Local energies of the spin-(1, ½) XY chain with single-ion anisotropy

Each cell n ∈ ℤ has spins aₙ and bₙ of lengths 1 and ½ (ħ = 1), and

H = Σₙ [aˣₙbˣₙ + bˣₙaˣₙ₊₁ + 0.75 (aʸₙbʸₙ + bʸₙaʸₙ₊₁) − (aᶻₙ)²].

Bound the ground-state energy per cell, e, by Barta's inequality with Jastrow functions.

Bounds are rounded outwards (lower ones down, upper ones and ⟨H⟩ up), but values after ≈ are rounded to the nearest. Gaps come from the printed bounds.

Turning every aₙ by π about z leaves no positive off-diagonal element. The ground state is then nonnegative, so for any ψ > 0, e is an average of the local energy Hψ/ψ per cell over configurations, and at least its minimum. For spins of length s and z component m, put ψ = φ Π √binomial(2s, s + m). A step from m to m ± 1 then contributes s ∓ m in place of a square root. A pattern lists the sites in the order a₁, b₁, a₂, … and repeats. In patterns, +, 0 and − are m = 1, 0 and −1.

For φ = 1 the local energy is −1.25 on +↑, −2.75 on +↓, −1 on 0↑, −2 on +↑+↓ and −1.875 on +↓0↓, and a search of all patterns finds nothing lower than −2.75.

For φ = Πₙ u^((aᶻₙ)²), lowering aᶻₙ and lowering bᶻₙ multiplies φ by u^(−2aᶻₙ + 1); lowering aᶻₙ and raising bᶻₙ, by u^(−2aᶻₙ + 1); lowering bᶻₙ and lowering aᶻₙ₊₁, by u^(−2aᶻₙ₊₁ + 1); lowering bᶻₙ and raising aᶻₙ₊₁, by u^(2aᶻₙ₊₁ + 1) (with the values before the move).

pattern | local energy | at u = 9/5
+↑ | −1 − 0.25u⁻¹ | −1.1389
+↓ | −1 − 1.75u⁻¹ | −1.9722
0↑ | −u | −1.8000
+↑+↓ | −1 − u⁻¹ | −1.5556
+↓0↓ | −0.5 − 0.875u⁻¹ − 0.5u | −1.8861

Each piece of the local energy depends on at most two consecutive spins, so a configuration is a path through overlapping words, and the lowest is a cycle. The table shows a few, including the lowest from a search of them all, the pattern +↓, so e ≥ −71/36 ≈ −1.9722.

For φ = Πₙ u^((aᶻₙ)²) v^(2 (aᶻₙbᶻₙ + bᶻₙaᶻₙ₊₁)), lowering aᶻₙ and lowering bᶻₙ multiplies φ by u^(−2aᶻₙ + 1) v^(−2bᶻₙ₋₁ − 2aᶻₙ − 2aᶻₙ₊₁ + 1); lowering aᶻₙ and raising bᶻₙ, by u^(−2aᶻₙ + 1) v^(−2bᶻₙ₋₁ + 2aᶻₙ + 2aᶻₙ₊₁ − 1); lowering bᶻₙ and lowering aᶻₙ₊₁, by u^(−2aᶻₙ₊₁ + 1) v^(−2aᶻₙ − 2aᶻₙ₊₁ − 2bᶻₙ₊₁ + 1); lowering bᶻₙ and raising aᶻₙ₊₁, by u^(2aᶻₙ₊₁ + 1) v^(−2aᶻₙ − 2aᶻₙ₊₁ + 2bᶻₙ₊₁ − 1).

pattern | local energy | at u = 3/2, v = 9/10
+↑ | −1 − 0.25u⁻¹v⁻⁴ | −1.2540
+↓ | −1 − 1.75u⁻¹v⁴ | −1.7655
0↑ | −u | −1.5000
+↑+↓ | −1 − 0.125u⁻¹v⁻² − 0.875u⁻¹v² | −1.5754
+↑−↓ | −1 − 0.875u⁻¹v⁻² − 0.125u⁻¹v² | −1.7877
0↑0↓ | −0.875uv⁻² − 0.125uv² | −1.7722

With words of four spins, the search finds no cycle below the pattern +↑−↓, so e ≥ −1.7877.

A matrix-product state of bond dimension 32 gives e ≤ −1.6784. Each row below optimizes one factor for every product of z components of its type and of even degree. Distances count places in the order above. The factors printed above were simplified, so a row of the same type can do better. A gap is the distance to −1.6784 as a fraction of that bound's depth below the infinite-temperature energy of −2/3.

products | factors | e ≥ | gap | some lowest patterns | ⟨H⟩ in ψ | time
one site | 1 | −1.915 | 23% | 0↓, −↑ | −1.606 | 0.01 s
pairs, distance ≤ 1 | 3 | −1.774 | 9.4% | −↑, +↑−↓, +↓−↑ | −1.662 | 0.03 s
pairs, distance ≤ 2 | 5 | −1.736 | 5.7% | −↑, +↑−↓, +↓−↑ | −1.656 | 0.03 s
pairs, distance ≤ 3 | 7 | −1.734 | 5.5% | −↑, 0↑0↓, +↑0↓+↓0↑ | −1.660 | 0.07 s
pairs, distance ≤ 4 | 9 | −1.729 | 5.0% | −↑, 0↑0↓, +↑−↑+↓ | −1.661 | 0.3 s
degree ≤ 4, distance ≤ 2 | 9 | −1.717 | 3.8% | 0↑, 0↓, −↑ | −1.6738 | 0.08 s
degree ≤ 4, distance ≤ 3 | 19 | −1.698 | 1.9% | −↑, +↑0↓+↓−↑, +↑−↑0↓−↓ | −1.6769 | 0.3 s

So local energies and that state give −1.698 ≤ e ≤ −1.6784. The lower bound comes from the optimized factors of the row “degree ≤ 4, distance ≤ 3”, by a separate certificate that is not printed. For comparison, locally translation-invariant density matrices on six spins give e ≥ −1.6813 (0.4 s), a gap of 0.0029, which is 6.8 times narrower than the 0.0196 of local energies. Altogether, with those density matrices, −1.6813 ≤ e ≤ −1.6784.